A ladder of bounds on the lowest ¹Σ⁺, ³Σ⁺ and ³Π levels of HeH₃³⁺ (line, R = 3 bohr)

Two electrons move in the continuum around fixed nuclei: H(1), He, H(2) and H(3) lie on a line in that order, with spacing R, where R = 3. In atomic units Ĥ = h₁ + h₂ + 1/r₁₂, with h = −∇²/2 − 1/r_H(1) − 2/r_He − 1/r_H(2) − 1/r_H(3). Energies omit the nuclear repulsion, 1/3 + 2·2/3 + 1/6 + 2/6 + 1/9 ≈ 2.278. The point group is C∞v, of whose rotations about the z axis only multiples of 45° are used to sort the states. In each of the sectors ¹Σ⁺ (totally symmetric), ³Σ⁺ and ³Π (transforming like x), the levels are E₀ ≤ E₁ ≤ …, with each multiplet counted once. Enclose E₀.

Bounds are rounded outwards (lower ones and ρ down, upper ones up). Percentage gaps come from the printed numbers.

The simplest bound unites the centres. With the hydrogen-like g_A = −∇²/2 − 5/r_A, h = (1/5)g_H(1) + (2/5)g_He + (1/5)g_H(2) + (1/5)g_H(3), so dropping the repulsion and filling each g's shells gives at least −25 for singlets (1s²) and −15.625 for triplets (1s 2s). The states of h below −0.68 are counted by the eigenvalues above 1 of its Birman–Schwinger kernel. Expanding that in 1540 Sturmians, with a bound on the rest, shows that eigenvalue number 19 is at most 0.972, so there are only 18: 8×σ + 4×π + δ. Gaussian orbitals |i⟩ approximate those, and 4×σ + π more allow for correlation. Bounds on their residuals prove h ≥ Σ eᵢ|i⟩⟨i| − 0.68(1 − P), where P projects on all 24. These are the main ones used below, with their radius about the centre of charge, their mean inverse distance from each kind of centre (which shows where they sit) and their e:

orbital | √⟨r²⟩ | ⟨1/r_H(1)⟩ | ⟨1/r_He⟩ | ⟨1/r_H(2)⟩ | ⟨1/r_H(3)⟩ | e
1σ | 1.47 | 0.33 | 2.00 | 0.34 | 0.17 | −2.8354
2σ | 2.27 | 0.19 | 0.40 | 1.00 | 0.32 | −1.6669
3σ | 3.87 | 0.92 | 0.45 | 0.22 | 0.14 | −1.4825
4σ | 4.35 | 0.15 | 0.27 | 0.39 | 0.87 | −1.2816
1π | 2.6 | 0.28 | 0.55 | 0.32 | 0.17 | −1.2510
5σ | 3.3 | 0.25 | 0.47 | 0.46 | 0.30 | −1.0719
2π | 3.6 | 0.23 | 0.31 | 0.38 | 0.24 | −0.9670
3π | 4.7 | 0.29 | 0.30 | 0.24 | 0.20 | −0.8025
4π | 4.9 | 0.19 | 0.27 | 0.24 | 0.22 | −0.7040

¹Σ⁺ has 12·13/2 (σ⊗σ) + 5·6/2 (π⊗π) + 1·2/2 (δ⊗δ) = 94 configurations. ³Σ⁺ has 12·11/2 (σ⊗σ) + 5·4/2 (π⊗π) = 76 configurations. ³Π has 12·5 (σ⊗π) + 5·1 (π⊗δ) = 65 configurations. Without repulsion a configuration has its bare energy, the sum of its e. A state with an electron outside P is only known to lie above −2.8354 − 0.68 = −3.5154, a ceiling on every bound from these orbitals. Bazley's projection restores part of the repulsion: by Cauchy–Schwarz, 1/r₁₂ is at least the operator that is (Q r₁₂ Q)⁻¹ on a set Q of configurations and 0 elsewhere, so that replacement lowers every level.

Alone in Q, a configuration is lifted by 1/⟨r₁₂⟩, which is less than its true ⟨1/r₁₂⟩, while the others stay at their bare energies. The lowest few are:

sector | configuration | bare | ⟨r₁₂⟩ | bare + 1/⟨r₁₂⟩ | ⟨1/r₁₂⟩
¹Σ⁺ | (1σ)² | −2.8354 − 2.8354 = −5.6708 | 1.097 | −4.76 | 1.25
¹Σ⁺ | 1σ 2σ | −2.8354 − 1.6669 = −4.5023 | 3.059 | −4.18 | 0.400
¹Σ⁺ | 1σ 3σ | −2.8354 − 1.4825 = −4.3179 | 2.854 | −3.97 | 0.444
¹Σ⁺ | 1σ 4σ | −2.8354 − 1.2816 = −4.1170 | 5.123 | −3.92 | 0.268
³Σ⁺ | 1σ 2σ | −2.8354 − 1.6669 = −4.5023 | 3.123 | −4.18 | 0.365
³Σ⁺ | 1σ 3σ | −2.8354 − 1.4825 = −4.3179 | 2.920 | −3.98 | 0.392
³Σ⁺ | 1σ 4σ | −2.8354 − 1.2816 = −4.1170 | 5.149 | −3.92 | 0.240
³Σ⁺ | 1σ 5σ | −2.8354 − 1.0719 = −3.9073 | 3.327 | −3.61 | 0.373
³Π | 1σ 1π | −2.8354 − 1.2510 = −4.0864 | 2.432 | −3.68 | 0.491
³Π | 1σ 2π | −2.8354 − 0.9670 = −3.8024 | 3.802 | −3.54 | 0.308
³Π | 1σ 3π | −2.8354 − 0.8025 = −3.6379 | 4.334 | −3.41 | 0.288
³Π | 1σ 4π | −2.8354 − 0.7040 = −3.5394 | 4.871 | −3.33 | 0.256

With Q made of all configurations of the lowest orbitals (28 s in all), each sector's first two levels are bounded as follows:

orbitals | size of Q in ¹Σ⁺ | E₀ ≥ | E₁ ≥ | size of Q in ³Σ⁺ | E₀ ≥ | E₁ ≥ | size of Q in ³Π | E₀ ≥ | E₁ ≥
1 | 1 | −4.7594 | −4.5023 | 0 | −4.5023 | −4.3179 | 0 | −4.0864 | −3.8024
2 | 3 | −4.7567 | −4.3179 | 1 | −4.3179 | −4.1822 | 0 | −4.0864 | −3.8024
3 | 6 | −4.7502 | −4.1691 | 3 | −4.1818 | −4.1170 | 0 | −4.0864 | −3.8024
4 | 10 | −4.7471 | −4.1659 | 6 | −4.1787 | −3.9710 | 0 | −4.0864 | −3.8024
7 | 16 | −4.7319 | −4.1649 | 10 | −4.1785 | −3.9704 | 5 | −3.8024 | −3.6721
11 | 31 | −4.7250 | −4.1597 | 22 | −4.1734 | −3.9638 | 14 | −3.6751 | −3.6379
18 | 47 | −4.7208 | −4.1594 | 34 | −4.1732 | −3.9601 | 36 | −3.6698 | −3.5270
20 | 66 | −4.7093 | −4.1573 | 51 | −4.1718 | −3.9587 | 44 | −3.6694 | −3.5266
24 | 94 | −4.6619 | −4.1550 | 76 | −4.1706 | −3.9550 | 65 | −3.6629 | −3.5231

For a normalized ψ of K symmetrized correlated Gaussians, λ = ⟨Ĥ⟩ is an upper bound and r = (Ĥ − λ)ψ is the residual. If λ < ρ ≤ E₁, then (Ĥ − E₀)(Ĥ − ρ) ≥ 0, which gives Temple's E₀ ≥ λ − ‖r‖²/(ρ − λ). Even with half its kinetic energy, h is certified to stay above −6. So with T the electrons' kinetic energy and any s > 0, Ĥ + c ≥ (T + s)/2 for c = 12 + s/2. Dividing the product by Ĥ + c discounts the residual's short wavelengths, and gives the weighted bound E₀ ≥ λ − μ(ρ + c)/(ρ − λ) for a certified μ ≥ 2⟨r|(T + s)⁻¹|r⟩. Both norms are rounded up far enough to cover the rounding of λ.

¹Σ⁺ has ρ = −4.155, s = 2 and c = 13:

K | λ | ‖r‖² | μ | Temple's bound | weighted bound | seconds
4 | −4.547 | 4.32 | 0.0629 | −15.6 | −5.967 | 0.06
8 | −4.570 | 2.52 | 0.0180 | −10.65 | −4.954 | 0.1
16 | −4.578 | 1.75 | 0.00637 | −8.72 | −4.712 | 0.3
32 | −4.5806 | 0.828 | 0.00102 | −6.53 | −4.6018 | 0.6
64 | −4.58102 | 0.320 | 0.000121 | −5.333 | −4.58354 | 2.1
128 | −4.581069 | 0.117 | 1.13×10⁻⁵ | −4.856 | −4.581304 | 7.3
256 | −4.5810738 | 0.0611 | 1.05×10⁻⁶ | −4.725 | −4.5810956 | 30

In the last row ρ − λ = 0.4260738, so the weighted bound subtracts 1.05×10⁻⁶·8.845/0.4260738 ≤ 0.0000218.

³Σ⁺ has ρ = −3.955, s = 5 and c = 14.5:

K | λ | ‖r‖² | μ | Temple's bound | weighted bound | seconds
4 | −4.113 | 3.58 | 0.0536 | −26.8 | −7.691 | 0.06
8 | −4.143 | 2.78 | 0.0284 | −19.0 | −5.736 | 0.2
16 | −4.159 | 1.82 | 0.00899 | −13.09 | −4.624 | 0.3
32 | −4.1643 | 0.911 | 0.00216 | −8.52 | −4.2732 | 0.7
64 | −4.1654 | 0.404 | 0.000346 | −6.09 | −4.1828 | 1.7
128 | −4.16555 | 0.156 | 3.26×10⁻⁵ | −4.907 | −4.16719 | 6.3
256 | −4.165571 | 0.0851 | 3.81×10⁻⁶ | −4.570 | −4.165762 | 26

In the last row ρ − λ = 0.210571, so the weighted bound subtracts 3.81×10⁻⁶·10.545/0.210571 ≤ 0.000191.

³Π has ρ = −3.524, s = 5 and c = 14.5 (its Gaussians also reach ³Φ, which Bazley's bound puts above −3.5154):

K | λ | ‖r‖² | μ | Temple's bound | weighted bound | seconds
4 | −3.615 | 3.22 | 0.0354 | −39.0 | −7.885 | 0.09
8 | −3.641 | 1.97 | 0.0136 | −20.5 | −4.917 | 0.2
16 | −3.651 | 1.27 | 0.00506 | −13.7 | −4.089 | 0.5
32 | −3.6543 | 0.612 | 0.00106 | −8.36 | −3.7436 | 1.2
64 | −3.6549 | 0.352 | 0.000238 | −6.35 | −3.6749 | 3.3
128 | −3.65506 | 0.154 | 4.35×10⁻⁵ | −4.84 | −3.65871 | 12
256 | −3.65508 | 0.0688 | 1.34×10⁻⁵ | −4.180 | −3.65621 | 41

In the last row ρ − λ = 0.13108, so the weighted bound subtracts 1.34×10⁻⁵·10.976/0.13108 ≤ 0.00113.

Here are the lower bounds together. In brackets is each one's gap to the best upper bound, relative to the ionization energy (the ion's ground energy, from a separate trial function, less this level's upper bound: −2.834 + 4.581 = 1.747 for ¹Σ⁺, −2.834 + 4.165 = 1.331 for ³Σ⁺, −2.834 + 3.655 = 0.821 for ³Π).

method | ¹Σ⁺ | ³Σ⁺ | ³Π
united centres | −25 (1169%) | −15.625 (861%) | −15.625 (1458%)
bare | −5.6708 (62%) | −4.5023 (25%) | −4.0864 (53%)
Bazley, one configuration | −4.7594 (10%) | −4.3179 (11%) | −3.8024 (18%)
Bazley, 24 orbitals | −4.6619 (4.6%) | −4.1706 (0.38%) | −3.6629 (0.95%)
Temple | −4.725 (8.2%) | −4.570 (30%) | −4.180 (64%)
weighted | −4.5810956 (0.0012%) | −4.165762 (0.014%) | −3.65621 (0.14%)
E₀ ∈ | [−4.5810956, −4.5810738] | [−4.165762, −4.165571] | [−3.65621, −3.65508]

³Σ⁺ − ¹Σ⁺ is in [0.4153118, 0.4155246], and the first row whose bound on ³Σ⁺ proves that order is "bare". ³Π − ¹Σ⁺ is in [0.9248638, 0.9260156], and the first row whose bound on ³Π proves that order is "bare". Adding at least 2.277 for the centres puts ¹Σ⁺ above −2.305, at least 0.542 above separated ground-state He + H⁺ + H⁺ + H⁺ (at most −(2 − 5/16)² ≤ −2.847, by a screened 1s² trial function). Adding at least 2.277 for the centres puts ³Σ⁺ above −1.889, at least 0.611 above separated ground-state He⁺ + H + H⁺ + H⁺ (−2 − 1/2 = −2.5). The lowest triplet is ³Σ⁺, as the same methods give ³Π ≥ −3.65621 and at least −3.5154 in every other sector. The last trial functions have these means, which are not bounds (Σ runs over the electrons, and equivalent centres are averaged):

state | kinetic energy | r₁₂ | 1/r₁₂ | Σ1/r_H(1) | Σ1/r_He | Σ1/r_H(2) | Σ1/r_H(3)
¹Σ⁺ | 2.865 | 1.47 | 0.924 | 0.669 | 3.334 | 0.695 | 0.338
³Σ⁺ | 2.554 | 3.65 | 0.308 | 0.502 | 2.316 | 1.314 | 0.580
³Π | 2.318 | 3.28 | 0.364 | 0.568 | 2.362 | 0.677 | 0.368